An organic radical with 19 nuclei, in a field

An electron spin 1/2 has H = 200 Sᶻ + Σ A S·I (model values, MHz) with 1 × ¹⁴N (I = 1, A = 60), 9 × ¹H (I = 1/2, A = 24), 2 × ¹⁹F (I = 1/2, A = −4), 4 × ²H (I = 1, A = −6) and 3 × ¹H (I = 1/2, A = −30). Bound the lowest energy E at M = Sᶻ + Σ Iᶻ = −17/2, −1/2 and 13/2.

Bounds are rounded outwards (lower ones down, upper ones up), and the pieces' minima and the coefficients in Hψ/ψ are rounded down. Gains and percentages come from the printed bounds.

A star of bonds has no sign problem, so by Perron–Frobenius each group's total spin K is maximal in the lowest state, K = (1, 9/2, 1, 4, 3/2). Give each a piece A S·K + βSᶻ − μm, with m = Sᶻ + Kᶻ. These sum to H − μM if Σβ = 200 + 4μ, and then E ≥ μM + the sum of their minima. Their lower Breit–Rabi levels are −A/4 − μm − ½√(A²(K+½)² + 2Aβm + β²), or AK/2 ± β/2 − μm in the stretched states m = ±(K+½). With μ = 0, β = (147, 53, 0, 0, 0) gives E ≥ −113.145 − 88.743 − 2.000 − 12.000 − 22.500 = −238.388 at every M.

Barta's bound is E ≥ min Hψ/ψ for any ψ > 0, with the off-diagonal elements made negative. View a group as 2K qubits with n up, and take ψ = Π zⁿ. To the diagonal energy, flip-flops add −Σ|A|z(2K − n)/2 with the electron up, and −Σ|A|n/(2z) with it down.

M = −17/2. The basis state Sᶻ = −1/2, Kᶻ = (1, −5/2, −1, −4, −3/2) gives E ≤ −(200 + 60×1 − 24×5/2 + 4×1 + 6×4 + 30×3/2)/2 = −136.5. With μ = −15 the minima are:
  A = 60, β = 58.8, at m = 1/2: −15 + 7.5 − ½√(90² + 3528 + 58.8²) ≥ −68.912
  A = 24, β = 172.2, at m = −3: −6 − 45 − ½√(120² − 24796.8 + 172.2²) ≥ −120.384
  A = −4, β = −18.5, at m = −3/2 (stretched): −2 + 9.25 − 22.5 ≥ −15.250
  A = −6, β = −35, at m = −9/2 (stretched): −12 + 17.5 − 67.5 ≥ −62.000
  A = −30, β = −37.5, at m = −2 (stretched): −22.5 + 18.75 − 30 ≥ −33.750
So E ≥ −68.912 − 120.384 − 15.250 − 62.000 − 33.750 + 127.5 = −172.796. With z = (1.83, 0.856, 0.0714, 0.103, 0.821), Hψ/ψ is at least:
  electron up, Σn = 3: −189.451 + 84.9n₁ + 22.272n₂ − 1.858n₃ − 2.691n₄ − 2.685n₅, least at (0, 0, 0, 3, 0): −197.524
  electron down, Σn = 4: −52.5 − 46.394n₁ − 26.019n₂ − 26.012n₃ − 26.127n₄ − 3.271n₅, least at (2, 0, 0, 2, 0): −197.542
So E ≥ −197.542 by Barta. Diagonalizing 92 states certifies [−158.579, −158.578], with ⟨Kᶻ⟩ ≈ (0.63, −2.33, −1.00, −3.98, −1.43).

M = −1/2. The basis state Sᶻ = −1/2, Kᶻ = (1, 9/2, 0, −4, −3/2) gives E ≤ −(200 + 60×1 + 24×9/2 + 6×4 + 30×3/2)/2 = −218.5. With μ = 0.6 the minima are:
  A = 60, β = 141.2, at m = 1/2: −15 − 0.3 − ½√(90² + 8472 + 141.2²) ≥ −110.838
  A = 24, β = 49.8, at m = 4: −6 − 2.4 − ½√(120² + 9561.6 + 49.8²) ≥ −89.705
  A = −4, β = 2.3, at m = −1/2: 1 + 0.3 − ½√(6² + 9.2 + 2.3²) ≥ −2.253
  A = −6, β = 6.6, at m = −9/2 (stretched): −12 − 3.3 + 2.7 ≥ −12.600
  A = −30, β = 2.5, at m = −2 (stretched): −22.5 − 1.25 + 1.2 ≥ −22.550
So E ≥ −110.838 − 89.705 − 2.253 − 12.600 − 22.550 − 0.3 = −238.246. With z = (1.75, 1.75, 1.24, 1.15, 1.03), Hψ/ψ is at least:
  electron up, Σn = 11: −320.41 + 82.5n₁ + 33n₂ + 0.48n₃ + 0.45n₄ + 0.45n₅, least at (0, 0, 0, 8, 3): −315.46
  electron down, Σn = 12: −52.5 − 47.143n₁ − 18.858n₂ + 0.387n₃ + 0.391n₄ + 0.436n₅, least at (2, 9, 1, 0, 0): −316.121
So E ≥ −316.121 by Barta. Diagonalizing 580 states certifies [−226.4047, −226.4046], with ⟨Kᶻ⟩ ≈ (0.98, 4.47, −0.02, −3.97, −1.48).

M = 13/2. The basis state Sᶻ = −1/2, Kᶻ = (1, 9/2, 1, 2, −3/2) gives E ≤ −(200 + 60×1 + 24×9/2 − 4×1 − 6×2 + 30×3/2)/2 = −198.5. With μ = 3 the minima are:
  A = 60, β = 111, at m = 1/2: −15 − 1.5 − ½√(90² + 6660 + 111²) ≥ −98.782
  A = 24, β = 24, at m = 4: −6 − 12 − ½√(120² + 4608 + 24²) ≥ −87.972
  A = −4, β = 11, at m = 1/2: 1 − 1.5 − ½√(6² − 44 + 11²) ≥ −5.816
  A = −6, β = 52, at m = 3/2: 1.5 − 4.5 − ½√(27² − 936 + 52²) ≥ −27.985
  A = −30, β = 14, at m = −1: 7.5 + 3 − ½√(60² + 840 + 14²) ≥ −23.545
So E ≥ −98.782 − 87.972 − 5.816 − 27.985 − 23.545 + 19.5 = −224.6. With z = (2.2, 3.4, 27, 19, 1.2), Hψ/ψ is at least:
  electron up, Σn = 18: −1064.7 + 96n₁ + 52.8n₂ + 52n₃ + 54n₄ + 3n₅, least at (0, 9, 2, 4, 3): −260.5
  electron down, Σn = 19: −52.5 − 43.637n₁ − 15.53n₂ + 1.925n₃ + 2.842n₄ + 2.5n₅, least at (2, 9, 2, 3, 3): −259.668
So E ≥ −260.5 by Barta. Diagonalizing 217 states certifies [−207.883, −207.882], with ⟨Kᶻ⟩ ≈ (0.97, 4.45, 0.98, 2.02, −1.46).

Each bound's distance from the upper end of E's enclosure, relative to that end's gain below the basis state. The last two bounds optimize a log ψ that is quadratic in the n's:
M | gain | pieces | Barta | quadratic, lower | quadratic, upper
−17/2 | 22.078 | 64% | 176% | −160.91 (11%) | −158.496 (0.37%)
−1/2 | 7.9046 | 150% | 1135% | −229.83 (43%) | −226.3979 (0.085%)
13/2 | 9.382 | 178% | 561% | −211.21 (35%) | −207.852 (0.32%)